Ground-state bootstrap of coupled anharmonic modes

On the whole of ℝ², with ħ = 1, H = ½(p_x² + p_y²) + V and
  V = x² + 0.25x⁴ + 2y² + 0.1y⁴ + 0.1x²y² − 0.1x³.
Bound the ground energy E₀ on both sides.

Bounds, including derived ones, are rounded outwards (lower ones down, upper ones up). Widths, growth factors and percentages come from the printed numbers, and keep two significant digits.

The ground state is invariant under y → −y. The partial derivatives of V are
  V_x = x³ + 0.2xy² − 0.3x² + 2x
  V_y = 0.2x²y + 0.4y³ + 4y
Stationarity, ⟨[H, O]⟩ = 0, gives
  O = xp_x: ⟨p_x²⟩ = ⟨x⁴⟩ + 0.2⟨x²y²⟩ − 0.3⟨x³⟩ + 2⟨x²⟩
  O = yp_y: ⟨p_y²⟩ = 0.2⟨x²y²⟩ + 0.4⟨y⁴⟩ + 4⟨y²⟩
  O = p_x: ⟨x³⟩ + 0.2⟨xy²⟩ − 0.3⟨x²⟩ + 2⟨x⟩ = 0
So E₀ = ⟨ε⟩, with ε = 0.75x⁴ + 0.3x²y² + 0.3y⁴ − 0.25x³ + 2x² + 4y².

Every state has ⟨O†O⟩ ≥ 0, and the ground state also has ⟨O†[H, O]⟩ ≥ 0, as O cannot lower its energy. For O = ∂_x + W, with a polynomial W, these are ⟨P⟩ ≥ 0 and ⟨N⟩ ≥ 0, where
  P = xV_x + W² − W_x, N = ½V_xx − 2WV_x + 0.5|∇W|², and likewise in the other variables.

From below:
  O = ∂_x + 1.5x: P₁ = x⁴ + 0.2x²y² − 0.3x³ + 4.25x² − 1.5
  O = ∂_y + 2y: P₂ = 0.2x²y² + 0.4y⁴ + 8y² − 2
  ε − 0.51P₁ − 0.51P₂ + 0.01V_x = 0.24x⁴ + 0.096x²y² + 0.096y⁴ − 0.087x³ + 0.002xy² − 0.1705x² − 0.08y² + 0.02x + 1.785
This equals 1.738 + vᵀGv, where the positive pivots of G's Gaussian elimination show that it is a sum of squares:
  v = (y², x², x, 1), G = [0.096, 0.048, 0.001, −0.04; 0.048, 0.24, −0.0435, −0.093; 0.001, −0.0435, 0.0155, 0.01; −0.04, −0.093, 0.01, 0.047], pivots ≈ 0.096, 0.22, 0.0065, 0.0026
Hence E₀ ≥ 1.738.

From above:
  O = ∂_x + 1.8x: N₃ = −3.6x⁴ − 0.72x²y² + 1.08x³ − 5.7x² + 0.1y² − 0.3x + 2.62
  O = ∂_y + 2.1y: N₄ = −0.84x²y² − 1.68y⁴ + 0.1x² − 16.2y² + 4.205
  −ε − 0.31N₃ − 0.24N₄ − 0.03V_x = 0.366x⁴ + 0.1248x²y² + 0.1032y⁴ − 0.1148x³ − 0.006xy² − 0.248x² − 0.143y² + 0.033x − 1.8214
This equals −1.897 + vᵀGv:
  v = (y², x², x, 1), G = [0.1032, 0.0624, −0.003, −0.0715; 0.0624, 0.366, −0.0574, −0.13; −0.003, −0.0574, 0.012, 0.0165; −0.0715, −0.13, 0.0165, 0.0756], pivots ≈ 0.10, 0.33, 0.0025, 0.0031
Hence E₀ ≤ 1.897.

Give weight 1 to x and y and weight 2 to each momentum. Both conditions, for all O up to a total weight, and stationarity, for products of two such O, form a semidefinite program in the moments. Its least and greatest ⟨H⟩ bound E₀, and its duals are checked exactly. The width between the bounds is relative to the zero-point energy, E₀ − min V ≈ 1.81.

constraints | free moments | lower | upper | width | seconds
⟨V⟩ with position moments only | 8 | −0.0001 | none | — | 0.01
weight 2, without ⟨O†[H, O]⟩ ≥ 0 | 7 | 1.748 | none | — | 0.02
weight 2 (8 operators) | 10 | 1.748 | 1.884 | 0.075 | 0.03
weight 3 (16 operators) | 20 | 1.80611 | 1.8084 | 0.0013 | 0.05
weight 4 (30 operators) | 30 | 1.80622573 | 1.8062352 | 5.2×10⁻⁶ | 0.1
weight 5 (50 operators) | 48 | 1.80622591 | 1.80622593 | 1.1×10⁻⁸ | 0.6

Trial states give E₀ ≤ 1.806250 (Hartree product) and E₀ ≤ 1.80622592 (44 oscillator states a variable). The bootstrap's upper bound passes the first at weight 4.

With constraints left out at weight 3, each bound's distance from the opposite end of the best interval, [1.80622591, 1.80622592], grows by the factor in brackets:

restriction | lower | upper
momenta appear in no product | 1.80561 (×5.3) | 1.884 (×36)
no O above weight 2 mixes variables | 1.8046 (×14) | 1.8088 (×1.2)
⟨O†O⟩ only without momenta | 1.09 (×6200) | 1.883 (×35)
⟨O†[H, O]⟩ ≥ 0 only to weight 2, stationarity kept | 1.748 (×500) | 1.884 (×36)
no O of weight 3 acts on y | 1.793 (×110) | 1.821 (×6.8)

The same constraints bound other means. The further columns are uncertified.

mean of | certified at weight 3 | a loose optimum at weight 2, without ⟨O†[H, O]⟩ ≥ 0 | Hartree product state
x | [0.0281, 0.0298] | 0.032 | 0.029
x² | [0.2939, 0.2962] | 0.33 | 0.30
y² | [0.23981, 0.23995] | 0.25 | 0.24
x²y² | [0.0700, 0.0718] | 0.080 | 0.071
x⁴ | [0.2519, 0.2599] | 0.11 | 0.25
p_x² | [0.8496, 0.8533] | 0.77 | 0.85

The covariance of x² and y² is in [−0.0011, 0.0014], which leaves its sign open. A Gaussian with variances 0.29 and 0.24, centred at (0.03, 0), gives E₀ ≤ 1.80789, above the best upper bound by 0.092% of the zero-point energy. The harmonic approximation min V + ½Σω, with min V ≈ 0 and ω ≈ 1.414, 2, gives 1.707, which is provably too low.